Rydberg blockade on a triangle between two hexagons, at detuning Δ = 2

Among 15 atoms, the blockaded pairs are the path 1–2–…–6, the path 7–8–…–12, 1–3, 1–5, 1–6, 2–13, 3–5, 4–14, 6–15, 7–9, 7–11, 7–12, 8–13, 9–11, 10–14, 12–15. No such pair may be doubly excited. In units of half the Rabi frequency, H = −Σ σˣᵢ − Δk on the allowed configurations, where k counts excited atoms and Δ = 2. Bound the lowest energy E₀.

Bounds, including those on Hψ/ψ, ⟨k⟩ and the cliques' levels, are rounded outwards (lower ones down, upper ones up). Widths come from the printed bounds.

Keeping the blockade only inside the cliques {1,5,6}, {2,13}, {3}, {4,14}, {7,8,9}, {10,11}, {12,15} enlarges the space, which can only lower the energy. Each clique is then a superatom whose drive grows as √size, with lowest level −(2 + √(4 + 4×3))/2 = −3, −(2 + √(4 + 4×2))/2 > −2.733 and −(2 + √(4 + 4×1))/2 > −2.415, so E₀ ≥ −2×3 − 4×2.733 − 2.415 = −19.347.

Off-diagonal elements are ≤ 0, so E₀ ≥ min Hψ/ψ for any ψ > 0 (Barta). The N(k) configurations with k excitations leave at most F(k) atoms free to be excited. Take ψ = 1.15ᵏ. Then Hψ/ψ (last column) is lowest for an excited set that leaves the most free:
k | N | such a set | its free atoms | F | −k/1.15 − 2k − 1.15F ≥
0 | 1 | {} | {1…15} | 15 | −17.25
1 | 15 | {13} | {1,3…7,9,10,11,12,14,15} | 12 | −16.67
2 | 81 | {13,14} | {1,3,5,6,7,9,11,12,15} | 9 | −16.09
3 | 192 | {1,4,13} | {7,9,10,11,12,15} | 6 | −15.51
4 | 198 | {1,4,13,15} | {7,9,10,11} | 4 | −16.08
5 | 72 | {1,4,7,10,13} | {15} | 1 | −15.5
6 | 4 | {1,4,7,10,13,15} | {} | 0 | −17.22
So this ψ gives E₀ ≥ −17.25. From above, ψ = 1.4ᵏ weights the rows by N×1.96ᵏ ≈ 1, 29.4, 311, 1446, 2922, 2083, 227. The unrounded weights give ⟨k⟩ ≥ 4.053, so E₀ ≤ −(2 + 2/1.4)⟨k⟩ ≤ −13.89.

Now let ψ be any function of k. Barta gives E₀ ≥ −15.91 if every ratio r(k) = ψ(k+1)/ψ(k) has F(k)r(k) ≤ 15.91 − 2k − k/r(k−1). Rounding each down:
  r(0) = 15.91/15 → 1.06
  r(1) = (15.91 − 2 − 1/1.06)/12 → 1.08
  r(2) = (15.91 − 4 − 2/1.08)/9 → 1.117
  r(3) = (15.91 − 6 − 3/1.117)/6 → 1.204
  r(4) = (15.91 − 8 − 4/1.204)/4 → 1.146
  r(5) = (15.91 − 10 − 5/1.146)/1 → 1.546
and finally 15.91 − 12 − 6/1.546 ≈ 0.029 ≥ 0. This is a tridiagonal eigenproblem with squared off-diagonals (k+1)F(k) = 15, 24, 27, 24, 20, 6. Rayleigh's upper bound replaces F(k) by its mean (k+1)N(k+1)/N(k), giving 15, 2²×81/15 ≈ 21.6, 3²×192/81 ≈ 21.3, 4²×198/192 ≈ 16.5, 5²×72/198 ≈ 9.09, 6²×4/72 ≈ 2.00.

Barta's and Rayleigh's bounds, each optimized separately, with parameters counted after symmetry and widths relative to the 2.6445 that driving provably gains below −12:
  ψ(k), from the two tridiagonal eigenvalues (6 parameters): [−15.9043, −14.0364], 71%
  a factor per excited atom (3 parameters): [−17.1560, −14.5674], 97.9%
  × a function of k (8 parameters): [−15.7501, −14.5706], 45%
  × a factor per free atom (11 parameters): [−15.0220, −14.5779], 17%
  × second-neighbour pair factors (12 parameters): [−15.0121, −14.5780], 16%
  eigenvector (all 563 configurations): [−14.6446, −14.6445]

Eigenvectors also give E₀ ≥ −13.4853 at Δ = 1.75 and −15.8791 at 2.25. By concavity in Δ, the ground state's ⟨k⟩ lies between 4(14.6445 − 13.4853) = 4.6368 and 4(15.8791 − 14.6445) = 4.9384.